Two atoms in a one-dimensional trap with a point barrier

Atoms A and B of masses 1 and 4 move on a continuous line, each in a harmonic trap with ħ = ω = 1, at whose centre sits a fixed point barrier C. Pairs repel by gδ(x − x′), with g(AB) = 5, g(AC) = 2 and g(BC) = 10. E is the lowest level of odd parity.

Bounds are rounded outwards (lower ones down, upper ones up). Gaps come from the printed numbers.

In mass-scaled coordinates this is a plane oscillator, where a pair of reduced mass μ makes a δ line of strength γ = g√μ: 5√(4/5) = 4.4721 for AB, 2√1 = 2.0000 for AC and 10√4 = 20.000 for BC. Each ordering fills a wedge of angle φ, with cos²φ = (4/5) × 1/1² = 4/5 (26.565°) for BAC, cos²φ = (4/5) × 4/4² = 1/5 (63.435°) for ABC and φ = 90° for ACB. Free levels are 2, 2, 4, 4, 4, 4, 6, 6, …, and hard cores on all three pairs give 1 + 180°/90.000° in ACB, so 2 ≤ E ≤ 3.

In the free states with (1, 0) and (0, 1) quanta along and across AB, √π V = 4.4721 × [[1, 0], [0, 0]] + 2.0000 × [[4/5, 2/5], [2/5, 1/5]] + 20.000 × [[1/5, −2/5], [−2/5, 4/5]] ≈ [[10.072, −7.200], [−7.200, 16.400]], with eigenvalues 5.371 and 21.101, so first order estimates 2 + 5.371/√π = 5.030, beyond even the hard-core value.

Weinstein weakens each line by letting it act on only n Hermite modes. With G their free resolvent, each negative eigenvalue of 1/γ + G(ε) is a level lifted above ε. Take ε = 2.77 and the mode x exp(−x²/2), which leaves 1.27 for the motion across. On one line G = Γ(−0.385)/2Γ(0.115) = −0.2300. Between lines whose directions differ by θ, √π G = Σⱼ C(2j, j) 4⁻ʲ cos²ʲ⁻¹θ (cos²θ − 2j sin²θ)/(2j + 2 − ε):
AB and AC, θ = 26.565°: √(4/5) × [−1/0.77 + (1/5)/1.23 − (2/25)/5.23 − (14/125)/7.23 + …], so the whole series gives G = −0.6198
AB and BC, θ = 63.435°: √(1/5) × [−1/0.77 − (7/10)/1.23 − (9/40)/3.23 − (23/400)/5.23 − (217/16000)/7.23 + …], so G = −0.4922
AC and BC, θ = 180° − 90.000°: G = 0 at a right angle.
On AB, AC and BC, 1/γ + G = [[0.2236 − 0.2300, −0.6198, −0.4922], [−0.6198, 0.5000 − 0.2300, 0], [−0.4922, 0, 0.0500 − 0.2300]], with eigenvalues −0.778, −0.0060 and 0.868. Of two free levels under 2.77, none can stay, so E ≥ 2.77. At 2.82, [[0.050, −0.577, −0.479], [−0.577, 0.326, 0], [−0.479, 0, −0.124]] lifts one of two, too few.

Rayleigh–Ritz with polynomials in each wedge's polar coordinates gives upper bounds. Gaps are relative to the shift from 2, about 0.778.
n | trial functions | lower | upper | gap | time
1 | hard cores | 2.77 | 3.00 | 30% | 0.13 s
2 | 18 | 2.7775 | 2.7851 | 0.98% | 0.15 s
4 | 60 | 2.77814 | 2.77839 | 0.032% | 0.20 s
8 | 126 | 2.778302 | 2.778356 | 0.0069% | 0.35 s
16 | 270 | 2.778340 | 2.778353 | 0.0017% | 0.81 s
32 | 432 | 2.7783491 | 2.7783520 | 0.00037% | 2.7 s
So 2.7783491 ≤ E ≤ 2.7783520. Eight modes give 2.583 without AB (whose trial ⟨V⟩ is 0.014), 2.445 without AC (whose trial ⟨V⟩ is 0.131) and 2.081 without BC (whose trial ⟨V⟩ is 0.022).

The same methods enclose the other low levels of this symmetry.
level | free | bounds (lower at n = 8) | all cores hard
second | 2 | [3.602000, 3.602078] | 1 + 180°/63.435° ≈ 3.838 in ABC
third | 4 | [4.602725, 4.602755] | 3 + 180°/90.000° ≈ 5.000 in ACB
fourth | 4 | [4.75601, 4.75616] | 1 + 360°/90.000° ≈ 5.000 in ACB
fifth | 4 | [5.54682, 5.54718] | 3 + 180°/63.435° ≈ 5.838 in ABC
sixth | 4 | [5.887886, 5.887894] | 1 + 360°/63.435° ≈ 6.675 in ABC

Scaling all couplings:
g(AB), g(AC), g(BC) | lower at n = 16 | upper
0.5, 0.2, 1 | 2.2472058 | 2.2472064
2.5, 1, 5 | 2.6401653 | 2.6401729
10, 4, 20 | 2.872431 | 2.872445
50, 20, 100 | 2.9703856 | 2.9703906